Using the spin of an open shell in a 2-RDM bound: 6 electrons in 6 orbitals of triplet cyanocarbene with its N–C2–C3 angle at 140°

Triplet cyanocarbene (C₂HN, SMILES N#C[CH], with its heavy atoms numbered from the left), with its N–C2–C3 angle set to 140°. It lies in the xy plane. Bond lengths in Å: N–C2 1.20; C2–C3 1.27. We keep 6 electrons in 6 localized ROHF/cc-pVDZ orbitals of the triplet, and freeze the other 14. Filled in the mean field: 1 = π(N–C2), 2 = πz(N–C2). Half filled: 3 = pz(N) − pz(C3), 4 = p(N) − p(C3). Empty: 5 = σ*(N–C2–C3), 6 = πz*(N–C2–C3).

H = Σ h_pq E_pq + ½ Σ (pq|rs)(E_pq E_rs − δ_qr E_ps), where E_pq = a_p†a_q + b_p†b_q, and a and b annihilate up and down electrons. Our bounds are for this finite model, defined by these rounded integrals, with h_pq = h_qp, (pq|rs) = (qp|rs) = (rs|pq) and all others zero. Repulsion integrals under 6 were replaced by their mean field. All energies are in millihartree.
h11 = −2502, h22 = −2500, h33 = −2084, h44 = −2080, h55 = −2077, h66 = −2056, h14 = −43, h15 = −53, h23 = −42, h26 = 84, h36 = −134, h45 = 119
(11|11) = 474, (11|22) = 438, (11|33) = 336, (11|44) = 354, (11|55) = 484, (11|66) = 446, (22|22) = 479, (22|33) = 353, (22|44) = 338, (22|55) = 450, (22|66) = 477, (33|33) = 451, (33|44) = 415, (33|55) = 347, (33|66) = 380, (44|44) = 457, (44|55) = 363, (44|66) = 362, (55|55) = 521, (55|66) = 472, (66|66) = 507
(12|12) = 18, (13|13) = 7, (14|14) = 80, (15|15) = 123, (16|16) = 16, (23|23) = 86, (24|24) = 7, (25|25) = 13, (26|26) = 114, (34|34) = 20, (35|35) = 7, (36|36) = 85, (45|45) = 76, (46|46) = 7, (56|56) = 20
(11|14) = 47, (11|15) = 29, (11|23) = 40, (11|26) = −24, (11|36) = 48, (11|45) = −48, (22|14) = 47, (22|15) = 8, (22|23) = 56, (22|26) = −15, (22|36) = 64, (22|45) = −50, (33|14) = −44, (33|15) = −8, (33|23) = −50, (33|26) = 12, (33|36) = −55, (33|45) = 40, (44|14) = −52, (44|15) = −19, (44|23) = −41, (44|26) = 8, (44|36) = −46, (44|45) = 49, (55|14) = 52, (55|15) = 25, (55|23) = 45, (55|26) = −17, (55|36) = 55, (55|45) = −56, (66|14) = 28, (66|15) = 28, (66|23) = 31, (66|26) = −35, (66|36) = 45, (66|45) = −34
(12|34) = 9, (12|56) = −17, (13|24) = 7, (14|15) = −38, (14|23) = 69, (14|26) = 33, (14|36) = 64, (14|45) = −72, (15|23) = −40, (15|26) = −92, (15|36) = −24, (15|45) = 36, (16|25) = −13, (16|56) = 6, (23|26) = 47, (23|36) = 76, (23|45) = −63, (24|46) = 6, (26|36) = 26, (26|45) = −29, (34|56) = −8, (35|46) = −6, (36|45) = −67

How cheaply can we narrow the window on the energy E of the lowest triplet, and how much comes from its spin alone? The variational 2-RDM (two-electron reduced density matrix) lower bound, or bootstrap, is a semidefinite program. Its unknowns are the one- and two-body moments (expectation values), and it minimizes ⟨H⟩ under conditions that the true state meets. The moments that it finds, the minimizer, need not be those of any state. They can be taken real, and averaged over spin rotations and the changes of orbitals' signs that leave H unchanged. For an open shell, averaging over rotations makes the program smaller but the bound weaker. We start with the sum rules ⟨N⟩ = 6, ⟨E_pq N⟩ = 6⟨E_pq⟩ and ⟨S²⟩ = 2, and with ⟨O†O⟩ ≥ 0 for every O that removes two electrons (the P condition), adds two (Q) or moves one (G). Our plan from the start is to take the state with Sz = S in place of the average over rotations. In the first step we compare that with some cheap conditions, and then we set a target for the gap. At each later step we try further conditions, going on to larger ones, up to a limit, if none gains much. We shortlist them by their results, and from that list keep the cheapest that meets the target, or else the cheapest that gains at least three quarters as much as the best.

For orbital 1, say, α1 = a1†a1, β1 = b1†b1, α1′ = 1 − α1, n1 = E11, m1 = 2 − n1, q1 = n1 − 1, S1 is its spin, and z1, s1 and d1 project on zero, single and double occupation. A configuration lists the number of electrons in each orbital. The upper bound comes from a trial state, here the lowest triplet eigenvector, at −8621.43. Its main configurations, with their weights rounded down, are 221100 87.4%, 211101 2.6%, 121110 2.3%, 111111 1.2%, 212100 1.0%, 021120 1.0%. Numbers are computed in floating point unless they are called proved. Proved bounds are rounded outwards. Unproved energies and gains can be off by 1 in their last digit, as we round them so that they add up. Working uses the printed numbers, an expectation value given without working uses the unrounded moments, and a 0 may be a small number rounded.

Step 1. P, Q and G give −8641.66, which leaves a gap of 20.23. We show a few of the moments, rounded, in units of 10⁻³. We mostly pick ones that differ a lot from the trial state's, or that a test below depends on.
moment | meaning | trial state | minimizer
m1n5 | holes in π(N–C2) times electrons in σ*(N–C2–C3) | 91 | 139
m2n6 | holes in πz(N–C2) times electrons in πz*(N–C2–C3) | 85 | 126
S1·S3 | spin correlation of π(N–C2) and orbital 3 | 3 | 15
S2·S6 | spin correlation of πz(N–C2) and πz*(N–C2–C3) | 0 | −7
S3·S5 | spin correlation of orbital 3 and σ*(N–C2–C3) | 5 | 15
E51² | a pair from π(N–C2) to σ*(N–C2–C3) | −211 | −286
E51E62 | electrons from π(N–C2) to σ*(N–C2–C3) and from πz(N–C2) to πz*(N–C2–C3) | 187 | 288
Against the trial state, the minimizer changes the terms of H that move no electrons by +13.7. Among the others, it saves most on moving two electrons from π(N–C2) and πz(N–C2) to σ*(N–C2–C3) and πz*(N–C2–C3) (−16.9), then a pair from π(N–C2) to σ*(N–C2–C3) (−9.2), then a pair from πz(N–C2) to πz*(N–C2–C3) (−7.4).

In this step we search separately for inequalities that involve the total spin, and reserve up to two numbered tests for them, even if other kinds of test promise more. To find the other numbered tests, we scan thousands of simple inequalities at the minimizer, and pick a few that it breaks, favouring short ones with a large estimated gain. For contrast, we sometimes add one that it meets.

(1) While πz*(N–C2–C3) holds one electron, the other orbitals have spin ½ or 3/2, to make 1 in all. Then S6·S = ½(S² + S6² − (S − S6)²) is 1 or −½. So S6·S ≥ −½ s6.
⟨S6·S⟩ = ⟨¾ s6 + S1·S6 + S2·S6 + S3·S6 + S4·S6 + S5·S6⟩ = ¾(26) + 6 + (−7) + (−18) + 8 + (−5) = 3.5
⟨½ s6 + S6·S⟩ = ½(26) + 3.5 = 16.5, so it holds. The trial state gives 50.

(2) Let T = S2 + S3 + S6, the spin of πz(N–C2), orbital 3 and πz*(N–C2–C3), and R = S − T. They must couple to spin 1, so T·S = ½(S² + T² − R²) is 0 if T² = 0, and otherwise has these ranges: T² = ¾, −½ to 1; T² = 2, −1 to 2; T² = 15/4, −3/2 to 5/2. So 4 T² − 3 T·S ≥ 0.
⟨T²⟩ = ⟨¾ s2 + ¾ s3 + ¾ s6 + 2 S2·S3 + 2 S2·S6 + 2 S3·S6⟩ = ¾(45) + ¾(967) + ¾(26) + 2(−11) + 2(−7) + 2(−18) = 706.5
⟨T·R⟩ = ⟨S1·S2 + S2·S4 + S2·S5 + S1·S3 + S3·S4 + S3·S5 + S1·S6 + S4·S6 + S5·S6⟩ = −3 + 14 + 7 + 15 + 226 + 15 + 6 + 8 + (−5) = 283
With T·S = T² + T·R, ⟨4 T² − 3 T·S⟩ = ⟨T² − 3 T·R⟩ = 706.5 − 3(283) = −142.5, which is impossible. The trial state gives 16.6.

(3) An odd number of electrons in πz(N–C2), orbital 3 and πz*(N–C2–C3) leaves a net spin. With Y = m2 − q3 − n6 and T = S2 + S3 + S6, Y + 2Tz is odd, so its square is at least 1, and averaging over rotations gives 3Y² + 4T² ≥ 3.
⟨Y²⟩ = ⟨1 + m2 + n6 + 2 z2 − s3 + 2 d6 − 2 m2q3 − 2 m2n6 + 2 q3n6⟩ = 1000 + 96 + 78 + 2(26) − 967 + 2(26) − 2(21) − 2(126) + 2(−7) = 3
⟨T²⟩ = ⟨¾ s2 + ¾ s3 + ¾ s6 + 2 S2·S3 + 2 S2·S6 + 2 S3·S6⟩ = ¾(45) + ¾(967) + ¾(26) + 2(−11) + 2(−7) + 2(−18) = 706.5
⟨3Y² + 4T² − 3⟩ = 3(3) + 4(706.5) − 3000 = −165, which is impossible. The trial state gives 24.3.

Erdahl's T1 condition is ⟨O†O + OO†⟩ ≥ 0 for any sum O of products of three annihilators. The three-body terms cancel. T2 is like T1, but for products of a creator followed by two annihilators. T2′ extends T2 by letting each of its two squares add its own single annihilators, on any of the same orbitals, to O. Braces limit O to some orbitals. Three sets in braces give the orbitals for each of O's three factors. Doublet or quartet limits O to that spin. We can ask that a few orbitals have a positive reduced density matrix, with only the electron numbers and spins that the other orbitals can complete. Its higher moments are new unknowns, shared with any other condition on those orbitals.
A condition's cost is its number of Lagrange multipliers: one for an equation or inequality, and r(r + 1)/2 for each spin block with r rows, which makes 2034 for P, Q and G. Its least eigenvalue is that of its matrix at the current minimizer, in the moments' units, with a row for each distinct product of operators. Its gain is the rise in the bound when we add it and solve again. A density matrix has a row for each allowed state. Higher moments are chosen to make the least eigenvalue as large as possible, even where kept conditions share them.
Instead of averaging over rotations, we can take the member |ψ⟩ of the multiplet with Sz = S. Its up and down moments are then separate unknowns, the sum rules say that N↑ − 4, N↓ − 2 and S₊ = Σ a_p†b_p annihilate it, and each block has one change in Sz instead of one spin.
To search for good orbitals for a type of condition, we estimate the gains of many choices, solve with up to three of the most promising, and list the best. Other candidates may just take the orbitals of a numbered test. In all we solve with 17 conditions, and list 9.
condition | cost | least eigenvalue | gain
(1) alone | 1 | – | 0.00
(3) alone | 1 | – | 0.74
(2) alone | 1 | – | 1.85
density matrix of {2,3,6} | 103 | −0.99 | 2.00
T2 on {1,3,5} | 423 | −17 | 1.15
T2′ on {1,4,5}†{2,3,6}{2,3,6} | 825 | −19 | 6.07
T1 on {1,3,4,5,6} | 875 | −17 | 4.18
quartet T2 on {1,3,4,5,6} | 1275 | −9.2 | 0.93
P, Q and G for Sz = S | 5772 | – | 14.35
Taking Sz = S gains most in this table, but we put a low cap on the others' cost. Adding all of T1 instead would gain 9.65 at a cost of 2695. As planned, we take Sz = S from now on, and the gap falls to 5.88. We set a target of 1.

Step 2. The unit is now 10⁻⁵.
moment | meaning | trial state | minimizer
m1 | holes in π(N–C2) | 7722 | 8594
m1n5 | holes in π(N–C2) times electrons in σ*(N–C2–C3) | 9110 | 10380
q4n6 | excess electrons in orbital 4 times electrons in πz*(N–C2–C3) | 451 | 924
α3 − β3 | spin density of orbital 3 | 93398 | 92715
α4 − β4 | spin density of orbital 4 | 94047 | 93019

The negative eigenvalues of the whole T1 matrix, over spin orbitals, add up to −11536 in those units, with most weight on products of the orbitals 126 (7%), 125 (7%), 156 (6%) and 256 (6%). Those of T2 add up to −54104, led by 6†26 (2%), 4†16 (2%), 3†25 (2%) and 5†16 (2%).

(4) This tests the amplitude for moving an electron from π(N–C2) to orbital 4 with the T2 operators u = a6†a4b4, v = a3†b1a4 and w = a6†b1a4, writing (u,v) for ⟨u†v + vu†⟩.
(u,u) = ⟨α4β4α6′ + α4′β4′α6⟩ = ⟨α6 + α4β4 − α4α6 − β4α6⟩ = 5240 + 1357 − 4754 − 1357 = 486
(v,v) = ⟨β1α3′α4 + β1′α3α4′⟩ = ⟨α4 + β1′α3 − β1′α4 − α3α4⟩ = 96469 + 4609 − 3717 − 93880 = 3481
(w,w) = ⟨β1α4α6′ + β1′α4′α6⟩ = ⟨α4 − β1′α4 + β1′α6 − α4α6⟩ = 96469 − 3717 + 2187 − 4754 = 90185
(u,v) = ⟨a6†b1†b4a3⟩ = 965
(u,w) = ⟨−b4†b1α4 + b4†b1α6⟩ = −(−5519) + (−516) = 5003
(v,w) = ⟨a6†a3β1′ − a6†a3α4⟩ = 612 − 6132 = −5520
For O = 13u − 5v − w, (O,O) = 169(486) + 25(3481) + 90185 − 130(965) − 26(5003) + 10(−5520) = −51384, which is impossible. The trial state gives 34315.

(5) This tests the amplitude for moving an electron from π(N–C2) to orbital 4 with the T1 operators u = a1a5b5, v = a4a5b5 and w = a1a6b6.
(u,u) = ⟨α1α5β5 + α1′α5′β5′⟩ = ⟨α1′ − α1′α5 − α1′β5 + α5β5⟩ = 2763 − 2761 − 1569 + 1565 = −2, which is already impossible
(v,v) = ⟨α4α5β5 + α4′α5′β5′⟩ = ⟨1 − α4 − α5 − β5 + α4α5 + α4β5 + α5β5⟩ = 100000 − 96469 − 6301 − 2388 + 2777 + 2240 + 1565 = 1424
(w,w) = ⟨α1α6β6 + α1′α6′β6′⟩ = ⟨α1′ − α1′α6 − α1′β6 + α6β6⟩ = 2763 − 386 − 595 + 1301 = 3083
(u,v) = ⟨−a4†a1 + a4†a1α5 + a4†a1β5⟩ = −(−1636) + (−1640) + (−344) = −348
(u,w) = ⟨a6†b6†b5a5⟩ = 378
(v,w) = 0
For O = 9u + 2v − w, (O,O) = 81(−2) + 4(1424) + 3083 + 36(−348) − 18(378) − 4(0) = −10715, which is impossible. The trial state gives 3033. Mixing in 10715/13748 ≈ 78% of the trial state would repair it, so alone it can close at most that much of the gap.

Spin-resolved P, Q and G count only the part of O|ψ⟩ whose spin equals its Sz = M ≥ 0. With O′ = [S₊, O] and O″ = [S₊, O′], its squared norm is ⟨O†O⟩ − ⟨O′†O′⟩/(2M + 2) + ⟨O″†O″⟩/(2(2M + 2)(2M + 3)).
We solve with 20 conditions, and list 12. From a long list like this one we also drop some at random, but never the best of all.
condition | cost | least eigenvalue | gain
(5) alone | 1 | – | 0.05
(4) with any coefficients | 6 | −265 | 0.04
T2 on {3,6}†{4}{1,4} | 78 | −432 | 0.10
density matrix of {1,4,5} | 205 | – | 0.11
density matrices of all pairs | 390 | – | 0.02
T1 on {1,4,5,6} | 620 | −271 | 0.37
spin-resolved Q | 906 | −450 | 0.14
spin-resolved P | 906 | −437 | 0.13
T2 on {1,4,5}†{2,3,6}{2,3,6} | 1422 | −561 | 1.07
T1 on {1,2,4,5,6} | 2660 | −381 | 1.14
T1 on {4,6}{3,5,6}{1,2,3,4,5} | 3180 | −546 | 1.17
spin-resolved G | 3960 | −299 | 0.53
We keep T2 on {1,4,5}†{2,3,6}{2,3,6}, and the gap falls to 4.81.

Step 3. The unit is now 10⁻⁴.
moment | meaning | trial state | minimizer
m1 | holes in π(N–C2) | 772 | 847
m2n6 | holes in πz(N–C2) times electrons in πz*(N–C2–C3) | 847 | 912
α3 − β3 | spin density of orbital 3 | 9340 | 9283
α4 − β4 | spin density of orbital 4 | 9405 | 9328
E51² | a pair from π(N–C2) to σ*(N–C2–C3) | −2107 | −2252

The negative eigenvalues of T1 add up to −620, led by 125 (8%), 156 (6%), 126 (6%) and 256 (5%). Those of T2 add up to −3017, led by 4†15 (2%), 2†15 (2%), 6†15 (2%) and 5†26 (2%).

(6) This tests the amplitude for moving a pair from σ*(N–C2–C3) to πz*(N–C2–C3) with the T1 operators u = a2a6b6, v = a1a5b6, w = a2a5b5 and x = a4b5a6.
(u,u) = ⟨α2α6β6 + α2′α6′β6′⟩ = ⟨α2′ − α2′α6 − α2′β6 + α6β6⟩ = 10
(v,v) = ⟨α1α5β6 + α1′α5′β6′⟩ = ⟨α1′ − α1′α5 − α1′β6 + α5β6⟩ = 5
(w,w) = ⟨α2α5β5 + α2′α5′β5′⟩ = ⟨α2′ − α2′α5 − α2′β5 + α5β5⟩ = 297
(x,x) = ⟨α4β5α6 + α4′β5′α6′⟩ = ⟨1 − α4 − β5 − α6 + α4β5 + α4α6 + β5α6⟩ = 347
(u,v) = ⟨a2†a6†a5a1⟩ = 1
(u,w) = ⟨a6†b6†b5a5⟩ = 56
(u,x) = ⟨−a4†b5†b6a2⟩ = −3
(v,w) = ⟨a1†b6†b5a2⟩ = 34
(v,x) = 0
(w,x) = ⟨−a4†a6†a5a2⟩ = −144
For O = 9u + 8v − 3w − x, (O,O) = 81(10) + 64(5) + 9(297) + 347 + 144(1) − 54(56) − 18(−3) − 48(34) − 16(0) + 6(−144) = −1172, which is impossible. The trial state gives 1103. So alone it can close at most 1172/2275 ≈ 52% of the gap.

We solve with 13 conditions, and list 10.
condition | cost | least eigenvalue | gain
(6) alone | 1 | – | 0.04
density matrix of {1,4,5} | 205 | – | 0.05
T1 on {5,6}{5,6}{1,2,4} | 252 | −10 | 0.10
density matrices of all pairs | 390 | – | 0.00
spin-resolved Q | 906 | −24 | 0.04
spin-resolved P | 906 | −25 | 0.04
T1 on {1,2,4,5,6} | 2660 | −16 | 0.62
spin-resolved G | 3960 | −40 | 0.41
T2′ on {2,3,6}†{1,4,5,6}{1,4,5,6} | 6504 | −22 | 0.38
all of T1 | 8610 | −41 | 2.05
We keep all of T1, and the gap falls to 2.76.

Step 4.
moment | meaning | trial state | minimizer
s3 | orbital 3 singly occupied | 9672 | 9621
s4 | orbital 4 singly occupied | 9740 | 9690
α3 − β3 | spin density of orbital 3 | 9340 | 9279
α4 − β4 | spin density of orbital 4 | 9405 | 9349
E51E62 | electrons from π(N–C2) to σ*(N–C2–C3) and from πz(N–C2) to πz*(N–C2–C3) | 1872 | 2049
Against the trial state, the minimizer changes the terms of H that move no electrons by +4.80. Among the others, it saves most on moving two electrons from π(N–C2) and πz(N–C2) to σ*(N–C2–C3) and πz*(N–C2–C3) (−2.95), then two electrons from πz(N–C2) and orbital 4 to orbital 3 and σ*(N–C2–C3) (−1.57), then two electrons from π(N–C2) and orbital 3 to orbital 4 and πz*(N–C2–C3) (−1.50).

The negative eigenvalues of T2 add up to −377, led by 6†26 (3%), 5†15 (3%), 3†23 (2%) and 4†14 (2%).

We solve with 13 conditions, and list 10.
condition | cost | least eigenvalue | gain
density matrix of {1,2,3} | 205 | – | 0.00
spin-resolved P | 906 | −6.6 | 0.03
spin-resolved Q | 906 | −4.6 | 0.02
T2′ on {1,2,3} | 1896 | 22 | 0.00
spin-resolved G | 3960 | −4.1 | 0.11
T2 on {1,2,3,6}†{1,4,5}{1,2,4,5} | 7740 | −2.3 | 0.02
T2′ on {1,4,5,6} | 9912 | −0.04 | 0.00
T2′ on {1,3,4,5}†{1,4,5}{1,3,4,5,6} | 18362 | −4.9 | 0.04
T2′ on {1,2,3,4,6}†{2,3,4,5,6}{2,3,4,5,6} | 37706 | −18 | 0.82
T2 on {1,2,3,4,5,6}†{1,4,5,6}{3,4,5,6} | 43062 | −14 | 0.38
We keep T2′ on {1,2,3,4,6}†{2,3,4,5,6}{2,3,4,5,6}, and the gap falls to 1.94.

Step 5.
moment | meaning | trial state | minimizer
s3 | orbital 3 singly occupied | 9672 | 9634
s4 | orbital 4 singly occupied | 9740 | 9700
α3 − β3 | spin density of orbital 3 | 9340 | 9298
α4 − β4 | spin density of orbital 4 | 9405 | 9357
E51E62 | electrons from π(N–C2) to σ*(N–C2–C3) and from πz(N–C2) to πz*(N–C2–C3) | 1872 | 1983

The negative eigenvalues of T2 add up to −248, led by 5†15 (5%), 5†14 (3%), 6†26 (3%) and 1†15 (3%).

We solve with 8 conditions, and list 7.
condition | cost | least eigenvalue | gain
density matrix of {1,2,3} | 205 | – | 0.00
spin-resolved P | 906 | −4.7 | 0.00
spin-resolved Q | 906 | 0 | 0.00
spin-resolved G | 3960 | −1.4 | 0.04
T2 on {1,2,3,4,5,6}†{4,5}{1,2,4,5} | 11436 | −1.4 | 0.00
T2′ on {1,2,4,5,6} | 36960 | −15 | 0.27
T2 on {1,2,3,4,5,6}†{1,4,5,6}{3,4,5,6} | 43062 | −12 | 0.16
We keep T2′ on {1,2,4,5,6}, and the gap falls to 1.67.

Step 6.
moment | meaning | trial state | minimizer
s3 | orbital 3 singly occupied | 9672 | 9642
s4 | orbital 4 singly occupied | 9740 | 9710
α3 − β3 | spin density of orbital 3 | 9340 | 9309
α4 − β4 | spin density of orbital 4 | 9405 | 9371
E51E62 | electrons from π(N–C2) to σ*(N–C2–C3) and from πz(N–C2) to πz*(N–C2–C3) | 1872 | 1959

The negative eigenvalues of T2 add up to −184, led by 5†15 (3%), 5†14 (3%), 4†14 (3%) and 1†14 (2%).

condition | cost | least eigenvalue | gain
density matrices of all pairs | 390 | – | 0.00
spin-resolved P | 906 | −7.7 | 0.01
spin-resolved Q | 906 | −4.6 | 0.01
spin-resolved G | 3960 | −3.6 | 0.04
T2′ on {1,2,3,5,6} | 36960 | −5.5 | 0.06
T2 on {1,2,3,4,5,6}†{1,3,4,5,6}{1,3,4,5,6} | 47970 | −7.9 | 0.08
We keep T2′ on {1,2,3,5,6}, and the gap falls to 1.61.

We stop here, at our limit of six steps.

The bound falls short of the target. All three spin-resolved conditions, in place of our additions, would leave 5.23. Leaving out each addition in turn would lose 0.01, 0.25, 0.44, 0.17 and 0.06. For comparison, P, Q and G for Sz = S would leave 2.80 with all of T1 at a cost of 8610, or 0.76 with all of T2′ at a cost of 109632.

For the conditions that we kept, the Lagrange multipliers write H as a constant plus terms with nonnegative expectation values (a sum-of-squares certificate, too long to print). Rounding them and the trial state, checking in exact arithmetic and rounding the result outwards proves −8623.05 ≤ E ≤ −8621.43.
Evaluating the certificate in the trial state shows where the remaining gap is, rounded so as to add up: 0.01 in P, 0.04 in Q, 0.78 in G, 0.02 in T2 on {1,4,5}†{2,3,6}{2,3,6}, 0.16 in all of T1, 0.39 in T2′ on {1,2,3,4,6}†{2,3,4,5,6}{2,3,4,5,6}, 0.14 in T2′ on {1,2,4,5,6} and 0.07 in T2′ on {1,2,3,5,6}.